A sum of squares for an Ising–XXZ model on a triangle with a tail

Each site has a spin ½ with Pauli matrices X, Y, Z, and a string is a product of these. Enclose the lowest eigenvalue E₀ of
  (a) H = 2Z₁Z₂ − Z₁Z₃ + 3Z₂Z₃ + 3Z₃Z₄ + 2X₂X₃ + 2Y₂Y₃
  (b) H = 2Z₁Z₂ + 3Z₁Z₃ + 3Z₂Z₃ + 2Z₃Z₄ + 3X₁X₂ + 3Y₁Y₂ + X₃X₄ + Y₃Y₄
  (c) H = −2Z₁Z₂ − Z₁Z₃ − 3Z₂Z₃ − Z₃Z₄ + 4X₃X₄ + 4Y₃Y₄ + 3X₁X₂ + 3Y₁Y₂

Bounds are rounded outwards (lower ones down, upper ones up). Unless stated otherwise, percentages come from the rounded numbers as printed.

(a) Giving each term its own lowest eigenvalue, E₀ ≥ −13. The aim is to write the energy as a constant plus squares A†A, whose means cannot be negative. In A†A, two strings with real coefficients leave a cross term only if they commute, and a relative factor i reverses that. Take
  A₁ = 1 − 8Z₁Z₃ − 2Z₂Z₃ + 2iZ₁Y₂X₃ − 2iZ₁X₂Y₃ − 3Z₁Z₄
    A₁†A₁ = 86 − 16Z₁Z₃ − 12Z₂Z₃ − 6Z₁Z₄ + 32Z₁Z₂ + 32Y₂Y₃ + 32X₂X₃ + 48Z₃Z₄ + 12Z₁Z₂Z₃Z₄
Let W = A₁†A₁, and compare it with the energy term by term:
operator | coefficient in W | in 16H
Z₁Z₂ | 32 | 32
Z₁Z₃ | −16 | −16
Z₂Z₃ | −12 | 48
Z₃Z₄ | 48 | 48
X₂X₃ | 32 | 32
Y₂Y₃ | 32 | 32
Z₁Z₄ | −6 | 0
Z₁Z₂Z₃Z₄ | 12 | 0
1 | 86 | 0
So 16H = W − 86 + 60Z₂Z₃ + 6Z₁Z₄ − 12Z₁Z₂Z₃Z₄. As ⟨W⟩ ≥ 0 and no string's mean exceeds 1 in size, E₀ ≥ (−86 − 60 − 6 − 12)/16 = −41/4 = −10.25.

For an upper bound, take these blocks side by side (unnormalized, with Z = 1 on ↑):
  |↓⟩ on site 1, with ⟨Z₁⟩ = −1
  3|↑↓↑⟩ − |↓↑↑⟩ on sites 2, 3 and 4, with ⟨Z₂⟩ = 4/5, ⟨Z₃⟩ = ⟨Z₃Z₄⟩ = −4/5, ⟨X₂X₃⟩ = ⟨Y₂Y₃⟩ = −3/5, ⟨Z₂Z₃⟩ = −1
A term's mean is the product of its parts' means in the blocks. This gives ⟨H⟩ = 2·(−1)·(4/5) − (−1)·(−4/5) + 3·(−1) + 3·(−4/5) + 2·(−3/5) + 2·(−3/5) = −51/5 = −10.2.

Hence −10.25 ≤ E₀ ≤ −10.2, a gap of 0.49% of the trial energy's depth below the spectrum's mean (at 0). Numerically (uncertified) E₀ ≈ −10.2111, so the lower bound has 78% of the slack.

(b) Term by term, E₀ ≥ −18. H is unchanged by the site permutation (1 2). Average the ground state over the group that this generates, and write ≃ between operators that then have equal means. Then H ≃ 2Z₁Z₂ + 6Z₁Z₃ + 2Z₃Z₄ + 3X₁X₂ + 3Y₁Y₂ + X₃X₄ + Y₃Y₄. Take
  A₁ = 1 + Z₁Z₂ + 2Z₂Z₃ − iY₁X₂Z₃ + iX₁Y₂Z₃
    A₁†A₁ = 8 + 4Z₂Z₃ + 4Z₁Z₃ + 4Y₁Y₂ + 4X₁X₂ ≃ 8 + 8Z₁Z₃ + 4Y₁Y₂ + 4X₁X₂
Let W = 3A₁†A₁:
operator | in W | in 4H
Z₁Z₂ | 0 | 8
Z₁Z₃ | 3·8 = 24 | 24
Z₃Z₄ | 0 | 8
X₁X₂ | 3·4 = 12 | 12
Y₁Y₂ | 3·4 = 12 | 12
X₃X₄ | 0 | 4
Y₃Y₄ | 0 | 4
1 | 3·8 = 24 | 0
So 4H ≃ W − 24 + 8Z₁Z₂ + 8Z₃Z₄ + 4X₃X₄ + 4Y₃Y₄. Thus E₀ ≥ (−24 − 8 − 8 − 4 − 4)/4 = −12.

For an upper bound, take the state with X₁X₂ = Y₁Y₂ = Z₃Z₄ = Y₃Y₄ = −1. Only products of the fixed strings have nonzero means, so ⟨Z₁Z₂⟩ = ⟨X₃X₄⟩ = −1, ⟨Z₁Z₃⟩ = ⟨Z₂Z₃⟩ = 0. This gives ⟨H⟩ = 2·(−1) + 2·(−1) + 3·(−1) + 3·(−1) − 1 − 1 = −12. The bounds meet, so E₀ = −12.

(c) Term by term, E₀ ≥ −21. Take
  A₁ = 1 + 2Z₁Z₂ − 6Z₁Z₃ − 3iZ₁Y₃X₄ + 3iZ₁X₃Y₄
    A₁†A₁ = 59 + 4Z₁Z₂ − 12Z₁Z₃ − 24Z₂Z₃ + 36X₃X₄ + 36Y₃Y₄ − 18Z₃Z₄
  A₂ = 4Y₁ + 5Y₂ − 3iZ₁X₂ − 4iX₁Z₂ + iX₁Z₃
    A₂†A₂ = 67 + 64Y₁Y₂ + 64X₁X₂ − 62Z₁Z₂ + 8Z₁Z₃ − 8Z₂Z₃
Let W = 8A₁†A₁ + 3A₂†A₂:
operator | in W | in 72H
Z₁Z₂ | 8·4 + 3·(−62) = −154 | −144
Z₁Z₃ | 8·(−12) + 3·8 = −72 | −72
Z₂Z₃ | 8·(−24) + 3·(−8) = −216 | −216
Z₃Z₄ | 8·(−18) = −144 | −72
X₃X₄ | 8·36 = 288 | 288
Y₃Y₄ | 8·36 = 288 | 288
X₁X₂ | 3·64 = 192 | 216
Y₁Y₂ | 3·64 = 192 | 216
1 | 8·59 + 3·67 = 673 | 0
So 72H = W − 673 + 10Z₁Z₂ + 72Z₃Z₄ + 24X₁X₂ + 24Y₁Y₂. Thus E₀ ≥ (−673 − 10 − 72 − 24 − 24)/72 = −803/72 ≥ −11.1528.

For an upper bound, take the state with X₁X₂ = Y₁Y₂ = X₃X₄ = Y₃Y₄ = −1. Then ⟨Z₁Z₂⟩ = ⟨Z₃Z₄⟩ = −1, ⟨Z₁Z₃⟩ = ⟨Z₂Z₃⟩ = 0. This gives ⟨H⟩ = −2·(−1) + 1 + 4·(−1) + 4·(−1) + 3·(−1) + 3·(−1) = −11.

Hence −11.1528 ≤ E₀ ≤ −11, a gap of 1.4% of the trial energy's depth below the spectrum's mean (at 0). Numerically E₀ ≈ −11.1421, so the upper bound has 93% of the slack. Of the unrounded lower bound's slack in the ground state, in shares rounded to add up, the squares in turn hold 28%, 9%, and the leftover terms 63%.